Quantum Max Cut on a graph with 13 vertices and 27 edges

On 13 qubits, hᵢⱼ = (1 − SWAPᵢⱼ)/2 projects on a singlet. Bound the top eigenvalue λ of Σ hᵢⱼ over the 27 edges 1–2, 1–3, 1–6, 2–3, 2–5, 3–4, 4–5, 4–6, 4–10, 5–6, 5–11, 6–7, 7–8, 7–10, 7–11, 7–12, 8–9, 8–12, 8–13, 9–10, 9–12, 9–13, 10–11, 10–12, 11–12, 11–13, 12–13.

Bounds are rounded outwards (lower ones down, upper ones up). Percentages come from the printed bounds, and the share of λ that the matching achieves is rounded down.

Any state's score bounds λ from below. A maximum cut, {1,3,5,7,10,12,13} | {2,4,6,8,9,11}, misses 1–3, 4–6, 7–10, 7–12, 8–9, 10–12, 12–13, and scores 20/2 as a product state. Singlets on the matching 1–6, 3–4, 5–11, 7–12, 8–13, 9–10 leave 1/4 on the other edges, and score 6 + 21/4 = 11.25.

From above, a star of d edges has Σh ≤ (d+1)/2, so the positive parts of 2⟨h⟩ − 1 form a fractional matching. Its dual, yᵢ + yⱼ ≥ 1 with y = 1/2 on every vertex, gives λ ≤ (27 + 6.5)/2 = 16.75.

Squares of Hermitian operators are nonnegative, and expand by h² = h and {hᵢⱼ, hᵢₖ} = (hᵢⱼ + hᵢₖ − hⱼₖ)/2. Images are under the 6 symmetries generated by (2 3)(4 5)(9 13)(10 11) and (1 2)(5 6)(7 11)(8 13).
  (8 − 5h₁,₆ − 2(h₄,₆ + h₅,₆) − 3h₆,₇)² = 64 − 37.5h₁,₆ − 18(h₄,₆ + h₅,₆) − 25.5h₆,₇ − 5(h₁,₄ + h₁,₅) − 7.5h₁,₇ − 2h₄,₅ − 3(h₄,₇ + h₅,₇), weight 7, 3 images
  (9 − 4(h₇,₈ + h₈,₉ + h₈,₁₃) − 5h₈,₁₂)² = 81 − 30(h₇,₈ + h₈,₉ + h₈,₁₃) − 35h₈,₁₂ − 8(h₇,₉ + h₇,₁₃ + h₉,₁₃) − 10(h₇,₁₂ + h₉,₁₂ + h₁₂,₁₃), weight 4, 3 images
  (8 − 2h₄,₁₀ − 3(h₇,₁₀ + h₁₀,₁₁) − 4(h₉,₁₀ + h₁₀,₁₂))² = 64 − 14h₄,₁₀ − 19.5(h₇,₁₀ + h₁₀,₁₁) − 24(h₉,₁₀ + h₁₀,₁₂) − 3(h₄,₇ + h₄,₁₁) − 4(h₄,₉ + h₄,₁₂) − 6(h₇,₉ + h₇,₁₂ + h₉,₁₁ + h₁₁,₁₂) − 4.5h₇,₁₁ − 8h₉,₁₂, weight 6, 3 images
  (3 − 2(h₁,₂ + h₁,₃ + h₂,₃))² = 9 − 6(h₁,₂ + h₁,₃ + h₂,₃), weight 44
The weighted sum is ≥ 0, with constant 3×7×64 + 3×4×81 + 3×6×64 + 44×9 = 3864. Dropping non-edges, each coefficient of −h should reach 264:
  1–2, 1–3, 2–3: 44×6 = 264
  1–6, 2–5, 3–4: 7×37.5 = 262.5, short by 1.5 each
  4–5, 4–6, 5–6: 7×2 + 2×7×18 = 266
  4–10, 5–11, 6–7: 7×25.5 + 6×14 = 262.5, short by 1.5 each
  7–8, 9–10, 11–13: 4×30 + 6×24 = 264
  7–10, 7–11, 10–11: 2×6×19.5 + 6×4.5 = 261, short by 3 each
  7–12, 10–12, 11–12: 4×10 + 2×6×6 + 6×24 = 256, short by 8 each
  8–9, 8–13, 9–13: 2×4×30 + 4×8 = 272
  8–12, 9–12, 12–13: 4×35 + 2×4×10 + 6×8 = 268
Since h ≤ 1, λ ≤ (3864 + 42)/264 < 14.7955.

Diagonalization certifies 13.2675 ≤ λ ≤ 13.2676. Measured from the lower end, the stars are 26% off and these squares 12%. At level k of a hierarchy, a semidefinite program finds the best sum of squares of degree-k polynomials in Paulis or swaps:
  Pauli level 1 (20 moments): λ ≤ 18.4204, 39% off
  swap level 1 (414 moments, 0.1 s): λ ≤ 13.8677, 4.5% off
  Pauli level 2 (414 moments, 0.4 s): λ ≤ 13.7127, 3.4% off

Uncertified ⟨h⟩ at swap level 1 (in brackets, the top eigenstate), for one edge of each symmetry class: 0.49 (0.46) on 1–2, 0.76 (0.76) on 1–6, 0.42 (0.43) on 4–5, 0.62 (0.56) on 4–10, 0.67 (0.75) on 7–8, 0.44 (0.43) on 7–10, 0.33 (0.25) on 7–12, 0.45 (0.46) on 8–9, 0.44 (0.32) on 8–12. The relaxation puts 24.352 on the 78 pairs within {1…13}, where a total spin ≥ 1/2 allows (13 − 1)(13 + 3)/8 = 24. That constraint alone gives 13.7417, closing 21% of the gap.

Total spin 13/2 scores 0. For each lower total spin S, the top eigenvalue, and its bound from swap level 1 with ⟨hS²⟩ = S(S+1)⟨h⟩ imposed:
  S = 11/2, irrep [12,1], dimension 13 − 1 = 12: x/2 ≈ 3.555, where x⁴ − 14x³ + 62x² − 98x + 39 = 0; bound 3.697
  S = 9/2, irrep [11,2], dimension 78 − 13 = 65: 6.605; bound 6.951
  S = 7/2, irrep [10,3], dimension 286 − 78 = 208: 9.066; bound 9.583
  S = 5/2, irrep [9,4], dimension 715 − 286 = 429: 11.016; bound 11.555
  S = 3/2, irrep [8,5], dimension 1287 − 715 = 572: 12.443; bound 12.949
  S = 1/2, irrep [7,6], dimension 1716 − 1287 = 429: 13.268; bound 13.740
Only S = 1/2 has a bound reaching λ.

By the printed squares alone, the matching achieves 11.25/14.7955 ≥ 76.0% of λ.